A particle in a polyiamond of 35 triangles

·· ·· ▼A ▲B ▼C ▲D ▼E ▲F ▼G ▲H ··
▲I ▼J ▲K ▼L ▲M ▼N ▲O ▼P ▲Q ▼R ··
▼S ▲T ▼U ▲V ▼W ▲X ▼Y ▲Z ▼a ▲b ▼c
·· ▼d ·· ▼e ▲f ▼g ·· ▼h ▲i ·· ··

These equilateral triangles of side 1 are joined along their common edges. Bound the lowest eigenvalue λ₁ of the continuum −∇² with hard walls. How much must be known about the higher levels?

Bounds are rounded outwards (lower ones down, upper ones up), and the tabulated levels μ are rounded down and Ritz values up. Gaps come from the printed bounds.

The area is 35√3/4, so Faber–Krahn gives λ₁ ≥ 1.198. Along the three lattice directions, chord lengths ℓ are at most (6, 4, 4) in W, X and Y; (5, 4, 4) in L, M, N and O; (4, 4, 4) in B, C and D. Each chord costs at least π²/ℓ², |∇ψ|² is 2/3 of the three squared derivatives' sum, and no triangle, listed or not, has a smaller Σ1/ℓ² than the first, so λ₁ ≥ (2π²/3)(1/36 + 1/16 + 1/16) ≥ 1.005.

Crouzeix–Raviart functions are linear on each triangle and match only at edge midpoints. Their lowest level μ obeys μu = 16u − 4s, where s sums u over the other edges of an edge's two triangles. By Collatz–Wielandt, the largest s/u for any positive u on the 42 inner edges bounds μ from below:

edge | u | s | s/u ≤
AB | 25 | 33 + 55 = 88 | 3.520
BC | 33 | 25 + 55 + 39 = 119 | 3.607
BL | 55 | 25 + 33 + 61 + 80 = 199 | 3.619
CD | 39 | 33 + 39 + 70 = 142 | 3.642
DE | 39 | 39 + 70 + 33 = 142 | 3.642
DN | 70 | 39 + 39 + 89 + 88 = 255 | 3.643
EF | 33 | 39 + 27 + 54 = 120 | 3.637
FG | 27 | 33 + 54 + 11 = 98 | 3.630
FP | 54 | 33 + 27 + 78 + 58 = 196 | 3.630
GH | 11 | 27 + 12 = 39 | 3.546
HR | 12 | 11 + 32 = 43 | 3.584
IJ | 13 | 9 + 35 = 44 | 3.385
IS | 9 | 13 + 18 = 31 | 3.445
JK | 35 | 13 + 61 + 52 = 126 | 3.600
KL | 61 | 55 + 35 + 52 + 80 = 222 | 3.640
KU | 52 | 35 + 61 + 39 + 55 = 190 | 3.654
LM | 80 | 55 + 61 + 89 + 87 = 292 | 3.650
MN | 89 | 70 + 80 + 87 + 88 = 325 | 3.652
MW | 87 | 80 + 89 + 71 + 77 = 317 | 3.644
NO | 88 | 70 + 89 + 78 + 84 = 321 | 3.648
OP | 78 | 54 + 88 + 84 + 58 = 284 | 3.642
OY | 84 | 88 + 78 + 75 + 66 = 307 | 3.655
PQ | 58 | 54 + 78 + 32 + 46 = 210 | 3.621
QR | 32 | 12 + 58 + 46 = 116 | 3.625
Qa | 46 | 58 + 32 + 48 + 28 = 166 | 3.609
ST | 18 | 9 + 39 + 16 = 64 | 3.556
TU | 39 | 52 + 18 + 16 + 55 = 141 | 3.616
Td | 16 | 18 + 39 = 57 | 3.563
UV | 55 | 52 + 39 + 71 + 39 = 201 | 3.655
VW | 71 | 87 + 55 + 39 + 77 = 258 | 3.634
Ve | 39 | 55 + 71 + 16 = 142 | 3.642
WX | 77 | 87 + 71 + 75 + 47 = 280 | 3.637
XY | 75 | 84 + 77 + 47 + 66 = 274 | 3.654
Xg | 47 | 77 + 75 + 18 = 170 | 3.618
YZ | 66 | 84 + 75 + 48 + 34 = 241 | 3.652
Za | 48 | 46 + 66 + 34 + 28 = 174 | 3.625
Zh | 34 | 66 + 48 + 10 = 124 | 3.648
ab | 28 | 46 + 48 + 8 = 102 | 3.643
bc | 8 | 28 | 3.500
ef | 16 | 39 + 18 = 57 | 3.563
fg | 18 | 47 + 16 = 63 | 3.500
hi | 10 | 34 | 3.400

So μ ≥ 16 − 4×307/84 = 29/21, from OY. Liu's bound 1/λ₁ ≤ 1/μ + (0.1893h)² allows for what such functions miss on triangles of side h. With h = 1 it gives λ₁ ≥ 1.315. From above, take a continuous piecewise linear ψ with these values on the lattice with h = 1/2, where dots lie on the wall:

         ·   ·   ·   ·   ·   ·   ·   ·   ·
           ·   3   7   9   9   8   6   3   ·
     ·   ·   ·  10  15  17  16  13   8   3   ·
   ·   2   5  10  17  20  20  17  12   6   ·
 ·   2   5   9  15  19  20  18  14   8   ·   ·   ·
   ·   2   5   9  14  16  13  10   7   3   1   ·
     ·   1   ·   7  10   8   ·   3   ·   ·   ·
       ·   ·   ·   4   4   ·   ·   1   ·
         ·       ·   ·   ·       ·   ·   ·

With Σψ² = 5954 and Σψψ′ = 15885 over neighbouring pairs, λ₁ ≤ 32(17862 − 15885)/(17862 + 15885) ≤ 1.875. On finer meshes, the same two methods give:

h | edges | μ | lower | upper | gap/upper | time
1/2 | 189 | 1.600 | 1.577 | 1.866 | 15% | 20 ms
1/4 | 798 | 1.6659 | 1.659 | 1.770 | 6.3% | 40 ms
1/8 | 3276 | 1.693 | 1.691 | 1.736 | 2.6% | 90 ms
1/16 | 13272 | 1.705 | 1.704 | 1.723 | 1.1% | 1.2 s (also bounding λ₂ to λ₅)

The finest mesh also proves λ₂ ≥ ρ = 3.25. For a normalized trial state u of energy Λ < ρ and a field σ with div σ = −Λu, let η² = ∫|σ − ∇u|². Lehmann–Goerisch gives 1/λ₁ ≤ 1/Λ + ρη²/(Λ²(ρ − Λ)).

degree | triangles | η² | lower | upper Λ | gap/upper | time
2 | 140 | 0.0344 | 1.666 | 1.7376 | 4.1% | 30 ms
4 | 140 | 0.0091 | 1.700 | 1.720 | 1.2% | 40 ms
2 | 272, graded | 0.0045 | 1.7080 | 1.71753 | 0.55% | 30 ms
4 | 404, graded | 4.24×10⁻⁵ | 1.713597 | 1.7136872 | 0.0053% | 90 ms

Keep degree 4 without grading, whose lowest Ritz values are 1.720, 3.277, 5.115 and 5.307. With n states, ρ must bound level n + 1 and exceed the n-th of these.

n | source of ρ | ρ | λ₁ ≥ | gap/1.720
1 | two equal discs (Krahn–Szegő) | 2.39 | 1.687 | 1.9%
1 | h = 1/2 | 2.96 | 1.697 | 1.3%
1 | h = 1/4 | 3.15 | 1.699 | 1.2%
1 | h = 1/16 | 3.25 | 1.700 | 1.2%
2 | h = 1/16 | 5.07 | 1.705 | 0.87%
4 | h = 1/16 | 6.91 | 1.707 | 0.76%